Is there a gap in a qutrit chain with the moves 01 ↔ 10 ↔ 20, 11 ↔ 12 and 21 ↔ 22?

Each site of an infinite chain has the states |0⟩, |1⟩, |2⟩, and H = Σhᵢ, where hᵢ acts on 2 consecutive sites as P₁ + P₂ + P₃ + P₄, with orthogonal projectors on
P₁: 2|01⟩ − |10⟩ + 2|20⟩
P₂: 2|11⟩ − |12⟩
P₃: 2|21⟩ − |22⟩
P₄: |02⟩
Bound Δ, the infimum of the positive spectrum over all finite defects and domain walls between zero-energy states.

All bounds are rounded outwards (lower ones down, upper ones up). The percentage width comes from the printed bounds, as does the percentage after “at least”, which is rounded down.

The moves conserve the count N(1) + N(2). Up to period 3, the repeating pattern on which no term acts is 0.

Upper bounds. H maps a finite defect in such patterns only to other shapes and positions of it, and any positive level among these is at least Δ (z is the Bloch phase per step, tried at ±1). A search of hundreds of defects for low levels gave this example:
- …000 1 000… and …000 2 000… form a closed class, which travels in steps of 1. On it 9H = [[5−2z−2z⁻¹,4−2z⁻¹], [4−2z,13]]. At z = 1 the lowest level is (7 − 2√10)/9 ≤ 0.07505.

On 3 sites, h₁+h₂ splits the strings on which it acts into connected classes:
001 010 020 100 200: [[4,−2,4,0,0], [−2,5,−2,−2,4], [4,−2,13,0,0], [0,−2,0,1,−2], [0,4,0,−2,4]]/9, characteristic polynomial x²(x − 1)(81x² − 162x + 41), eigenvalues 0 (×2), (9 − 2√10)/9, 1, (9 + 2√10)/9
002: 1
the 10 strings connected to 011: characteristic polynomial x(x − 1)(45x² − 90x + 29)(3645x⁶ − 21870x⁵ + 48834x⁴ − 49536x³ + 22225x² − 3698x + 144), eigenvalues 0, 0.0550, 0.244, (15 − 4√5)/15, 0.629, …
021 022: [[9,−2], [−2,6]]/5, eigenvalues 1, 2
111 112 121 122 (and 1 more with this spectrum): [[8,−2,−2,0], [−2,5,0,−2], [−2,0,5,−2], [0,−2,−2,2]]/5, eigenvalues 0, 1 (×2), 2

Lower bounds. Let εₘ be the least nonzero level of m consecutive terms with open ends. Terms more than 1 apart commute, so their products are ≥ 0, and ‖h‖ ≤ 1. Squaring the block and adding its translates, as Knabe did, then gives Δ ≥ (mεₘ − 1)/(m − 1), which no length below makes positive. More flexibly, a semidefinite program makes Σᵢⱼhᵢhⱼ/(m − |i − j|) − γΣhᵢ/m + Y⊗1 − 1⊗Y ≥ 0 on the block, where Y acts on the excited states of m − 1 terms, within each class of strings that they connect. Over all translates Y cancels and only distant products are missing, so H² ≥ γH and Δ ≥ γ.
m | largest matrix | εₘ ≥ | in the class of | unknowns in Y | γ | seconds
2 | 10 | 0.0550 | 011 | 4 | fails (≈ −0.72) | 0.03
3 | 28 | 0.0242 | 0111 | 67 | fails (≈ −0.037) | 0.06
4 | 76 | 0.0267 | 01111 | 722 | 0.0251 | 0.6
5 | 232 | 0.0269 | 011111 | 6575 | 0.0292 | 58

What mattered at m = 4. Each version of that inequality is limited by a worst block state (uncertified), whose products at distance 0, 1, … add up to about the best γ, in units of its energy. With Y = 0 it has 10, 46, 41, 3% of its energy on successive terms, whereas Y forces equal shares.
version | % of its energy in the leading parts of h | products by distance | γ
Y = 0 | P₁: 57, P₂: 36, P₃: 6, P₄: 1 | 1.000, −1.364, 0.116, 0.001 | none
no products beyond distance 1 | P₁: 57, P₄: 20, P₂: 17, P₃: 6 | 1.000, −1.179 | none
full | P₁: 63, P₂: 23, P₃: 12, P₄: 2 | 1.0000, −1.1010, 0.1190, 0.0072 | 0.0251

So 0.0292 ≤ Δ ≤ 0.07505, a width of 61% of the upper bound. The level ε₅ ≤ 0.0270, with ≈0, 1, 15, 53, 31% of its energy on successive terms, lies at least 7.5% below Δ: the ends put it inside the bulk gap.